Two atoms in a one-dimensional trap with a point barrier

Atoms A and B of masses 6 and 1 move on a continuous line, each in a harmonic trap with ħ = ω = 1, at whose centre sits a fixed point barrier C. Pairs repel by gδ(x − x′), with g(AB) = 0.5, g(AC) = 10 and g(BC) = 5. E is the lowest level of even parity.

Bounds are rounded outwards (lower ones down, upper ones up). Gaps come from the printed numbers.

In mass-scaled coordinates this is a plane oscillator, where a pair of reduced mass μ makes a δ line of strength γ = g√μ: 0.5√(6/7) = 0.46291 for AB, 10√6 = 24.495 for AC and 5√1 = 5.0000 for BC. Each ordering fills a wedge of angle φ, with cos²φ = (6/7) × 6/6² = 1/7 (67.792°) for BAC, cos²φ = (6/7) × 1/1² = 6/7 (22.208°) for ABC and φ = 90° for ACB. Free levels are 1, 3, 3, 3, 5, 5, 5, 5, …, and hard cores on all three pairs give 1 + 180°/90.000° in ACB, so 1 ≤ E ≤ 3.

In the free state with (0, 0) quanta along and across AB, √π V = 0.46291 + 24.495 + 5.0000 ≈ 29.958, so first order estimates 1 + 29.958/√π = 17.902, beyond even the hard-core value.

Weinstein weakens each line by letting it act on only n Hermite modes. With G their free resolvent, each negative eigenvalue of 1/γ + G(ε) is a level lifted above ε. Take ε = 2.35 and the mode exp(−x²/2), which leaves 1.85 for the motion across. On one line G = Γ(−0.675)/2Γ(−0.175) = 0.3135. Between lines √π G = Σⱼ C(2j, j) 4⁻ʲ cos²ʲφ/(2j + 1 − ε):
AB and AC: −1/1.35 + (1/14)/0.65 + (3/392)/2.65 + (5/5488)/4.65 + 0.000114/6.65 + …, so the whole series gives G = −0.3542
AB and BC: −1/1.35 + (3/7)/0.65 + (27/98)/2.65 + (135/686)/4.65 + (405/2744)/6.65 + …, so G = 0.0730
AC and BC: −1/1.35, so G = −0.4179.
On AB, AC and BC, 1/γ + G = [[2.1602 + 0.3135, −0.3542, 0.0730], [−0.3542, 0.0408 + 0.3135, −0.4179], [0.0730, −0.4179, 0.2000 + 0.3135]], with eigenvalues −0.013, 0.813 and 2.54. Of one free level under 2.35, none can stay, so E ≥ 2.35. At 2.4, [[2.527, −0.334, 0.121], [−0.334, 0.408, −0.403], [0.121, −0.403, 0.567]] lifts zero of one, too few.

Rayleigh–Ritz with polynomials in each wedge's polar coordinates gives upper bounds. Gaps are relative to the shift from 1, about 1.83.
n | trial functions | lower | upper | gap | time
1 | hard cores | 2.35 | 3.00 | 36% | 80 ms
2 | 19 | 2.784 | 2.833 | 2.7% | 0.098 s
4 | 61 | 2.8205 | 2.8267 | 0.34% | 0.16 s
8 | 127 | 2.8253 | 2.8267 | 0.077% | 0.28 s
16 | 271 | 2.82631 | 2.82667 | 0.020% | 0.64 s
32 | 433 | 2.826564 | 2.826662 | 0.0054% | 2.4 s
So 2.826564 ≤ E ≤ 2.826662. Eight modes give 2.749 without AB (whose trial ⟨V⟩ is 0.038), 1.857 without AC (whose trial ⟨V⟩ is 0.041) and 2.135 without BC (whose trial ⟨V⟩ is 0.139).

The same methods enclose the other low levels of this symmetry.
level | free | bounds (lower at n = 8) | all cores hard
second | 3 | [3.10889, 3.10903] | 1 + 180°/67.792° ≈ 3.655 in BAC
third | 3 | [4.7251, 4.7276] | 3 + 180°/90.000° ≈ 5.000 in ACB
fourth | 3 | [4.8087, 4.8110] | 1 + 360°/90.000° ≈ 5.000 in ACB
fifth | 5 | [5.08258, 5.08278] | 3 + 180°/67.792° ≈ 5.655 in BAC
sixth | 5 | [5.19523, 5.19534] | 1 + 360°/67.792° ≈ 6.310 in BAC

Scaling all couplings:
g(AB), g(AC), g(BC) | lower at n = 16 | upper
0.05, 1, 0.5 | 1.89225 | 1.89241
0.25, 5, 2.5 | 2.61862 | 2.61905
1, 20, 10 | 2.92671 | 2.92694
5, 100, 50 | 2.98642 | 2.98657